Low levels of a potential that changes its power in two dimensions, bounded by tangent power laws

In the continuum in two dimensions, H = −∇² + V(r) (ħ = 1, mass ½), with V(r) = 30√(1 + r). A level (n,ℓ) has n radial nodes and angular momentum ℓ. Bound (0,0), (0,1), (1,0), (1,1), (0,3), (2,0), (0,4), (1,3) and (3,0), with errors relative to each level's kinetic energy.

Bounds are rounded outwards (lower ones down, upper ones up). Errors and gaps come from the printed numbers.

Here V′ = 15/√(1 + r) is positive, and V″ = −7.5/(1 + r)^(3/2). If V is a convex function of h(r), each tangent c + a h lies below V and bounds every level from below, by min–max. Concavity gives upper bounds. Any contact radius t is valid. The tables round the best t, and give the tangent's a and c, the level in the potential a h, and the bound that results. Errors are measured from the middle of the node count's intervals, in the last table.

For h = −1/r, rV″ + 2V′ = 7.5(4 + 3r)/(1 + r)^(3/2) is positive, so V is convex in h. Then a = 15t²/√(1 + t) and c = 15(2 + 3t)/√(1 + t). The Coulomb levels give E ≥ c − 0.25a²/N², with N = n + ℓ + 0.5. This is best where t³V′ = 15t³/√(1 + t) equals 2N².
level | N | t | a | c | level of a h | lower | error
(0,0) | 0.5 | 0.34 | 1.498 | 39.133 | −2.244 | 36.88 | 94%
(0,1) | 1.5 | 0.73 | 6.0773 | 47.784 | −4.104 | 43.68 | 39%
(1,0) | 1.5 | 0.73 | 6.0773 | 47.784 | −4.104 | 43.68 | 98%
(1,1) | 2.5 | 1.06 | 11.743 | 54.136 | −5.516 | 48.62 | 65%
(0,3) | 3.5 | 1.36 | 18.0598 | 59.3661 | −6.6563 | 52.70 | 18%
(2,0) | 2.5 | 1.06 | 11.743 | 54.136 | −5.516 | 48.62 | 98%
(0,4) | 4.5 | 1.64 | 24.83 | 63.884 | −7.611 | 56.27 | 14%
(1,3) | 4.5 | 1.64 | 24.83 | 63.884 | −7.611 | 56.27 | 39%
(3,0) | 3.5 | 1.36 | 18.0598 | 59.3661 | −6.6563 | 52.70 | 98%

For h = r², rV″ − V′ = −7.5(2 + 3r)/(1 + r)^(3/2) is negative, so V is concave in h. Then a = 7.5/(t√(1 + t)) and c = 7.5(4 + 3t)/√(1 + t). The oscillator gives E ≤ c + M√a, with M = 4n + 2ℓ + 2. This is best where t³V′ = 15t³/√(1 + t) equals 0.5M².
level | M | t | a | c | level of a h | upper | error
(0,0) | 2 | 0.55 | 10.953 | 34.036 | 6.619 | 40.66 | 32%
(0,1) | 4 | 0.9 | 6.0456 | 36.4552 | 9.8351 | 46.30 | 17%
(1,0) | 6 | 1.21 | 4.1695 | 38.494 | 12.252 | 50.75 | 28%
(1,1) | 8 | 1.5 | 3.1623 | 40.319 | 14.226 | 54.55 | 24%
(0,3) | 8 | 1.5 | 3.1623 | 40.319 | 14.226 | 54.55 | 9.1%
(2,0) | 10 | 1.77 | 2.5459 | 41.954 | 15.956 | 57.91 | 29%
(0,4) | 10 | 1.77 | 2.5459 | 41.954 | 15.956 | 57.91 | 7.3%
(1,3) | 12 | 2 | 2.1651 | 43.301 | 17.657 | 60.96 | 18%
(3,0) | 14 | 2.3 | 1.7950 | 45.002 | 18.757 | 63.76 | 29%

For h = √r, rV″ + V′/2 = 7.5/(1 + r)^(3/2) is positive, so V is convex in h. Then a = 30√t/√(1 + t) and c = 30/√(1 + t). By scaling, E ≥ c + ε a^(4/5), where ε is a node-count bound for −∇² + √r.
level | ε | t | a | c | level of a h | lower | error
(0,0) | 1.5157 | 0.47 | 16.9633 | 24.7436 | 14.5956 | 39.33 | 12%
(0,1) | 2.0862 | 0.84 | 20.270 | 22.116 | 23.165 | 45.28 | 4.6%
(1,0) | 2.3827 | 1.06 | 21.520 | 20.902 | 27.755 | 48.65 | 9.1%
(1,1) | 2.7077 | 1.35 | 22.738 | 19.570 | 32.961 | 52.53 | 6.0%
(0,3) | 2.8118 | 1.44 | 23.047 | 19.206 | 34.600 | 53.80 | 1.8%
(2,0) | 2.928 | 1.55 | 23.389 | 18.787 | 36.457 | 55.24 | 7.7%
(0,4) | 3.0874 | 1.72 | 23.85619 | 18.1902 | 39.0547 | 57.244 | 1.2%
(1,3) | 3.242 | 1.88 | 24.238 | 17.678 | 41.535 | 59.21 | 3.2%
(3,0) | 3.3519 | 2 | 24.495 | 17.321 | 43.306 | 60.62 | 6.8%

For h = r, V″ = −7.5/(1 + r)^(3/2) is negative, so V is concave in h. Then a = 15/√(1 + t) and c = 15(2 + t)/√(1 + t). By scaling, E ≤ c + ε a^(2/3), where ε is a node-count bound for −∇² + r.
level | ε | t | a | c | level of a h | upper | error
(0,0) | 1.7373 | 0.5 | 12.247 | 30.619 | 9.231 | 39.85 | 5.2%
(0,1) | 2.8721 | 0.86 | 10.9985 | 31.4558 | 14.2044 | 45.67 | 3.7%
(1,0) | 3.6703 | 1.12 | 10.302 | 32.142 | 17.377 | 49.52 | 6.4%
(1,1) | 4.4931 | 1.41 | 9.6623 | 32.949 | 20.383 | 53.34 | 6.2%
(0,3) | 4.6582 | 1.46 | 9.5637 | 33.090 | 20.988 | 54.08 | 2.3%
(2,0) | 5.1698 | 1.64 | 9.2319 | 33.604 | 22.751 | 56.36 | 7.6%
(0,4) | 5.4291 | 1.74 | 9.0618 | 33.891 | 23.598 | 57.49 | 1.9%
(1,3) | 5.9858 | 1.94 | 8.7482 | 34.468 | 25.414 | 59.89 | 5.0%
(3,0) | 6.4741 | 2.1 | 8.51943 | 34.930 | 27.006 | 61.94 | 8.4%

A validated node count gives the true levels. They are shown with the gap between the best bounds above, the uncertified kinetic energy and mean radius, and the local power 1 + rV″/V′ there:
level | E between | envelope gap | ⟨T⟩ | ⟨r⟩ | power
(0,0) | 39.695 and 39.696 | 17% | 2.99 | 0.509 | 0.83
(0,1) | 45.496 and 45.497 | 8.4% | 4.66 | 0.869 | 0.77
(1,0) | 49.160 and 49.161 | 15% | 5.62 | 1.14 | 0.73
(1,1) | 52.930 and 52.931 | 12% | 6.62 | 1.42 | 0.71
(0,3) | 53.922 and 53.923 | 4.0% | 6.93 | 1.47 | 0.70
(2,0) | 55.803 and 55.804 | 15% | 7.35 | 1.67 | 0.69
(0,4) | 57.3391 and 57.3392 | 3.1% | 7.81 | 1.74 | 0.68
(1,3) | 59.476 and 59.477 | 8.2% | 8.32 | 1.95 | 0.67
(3,0) | 61.213 and 61.214 | 15% | 8.70 | 2.15 | 0.66

Of the eight steps between these levels in order of energy, the envelopes prove all.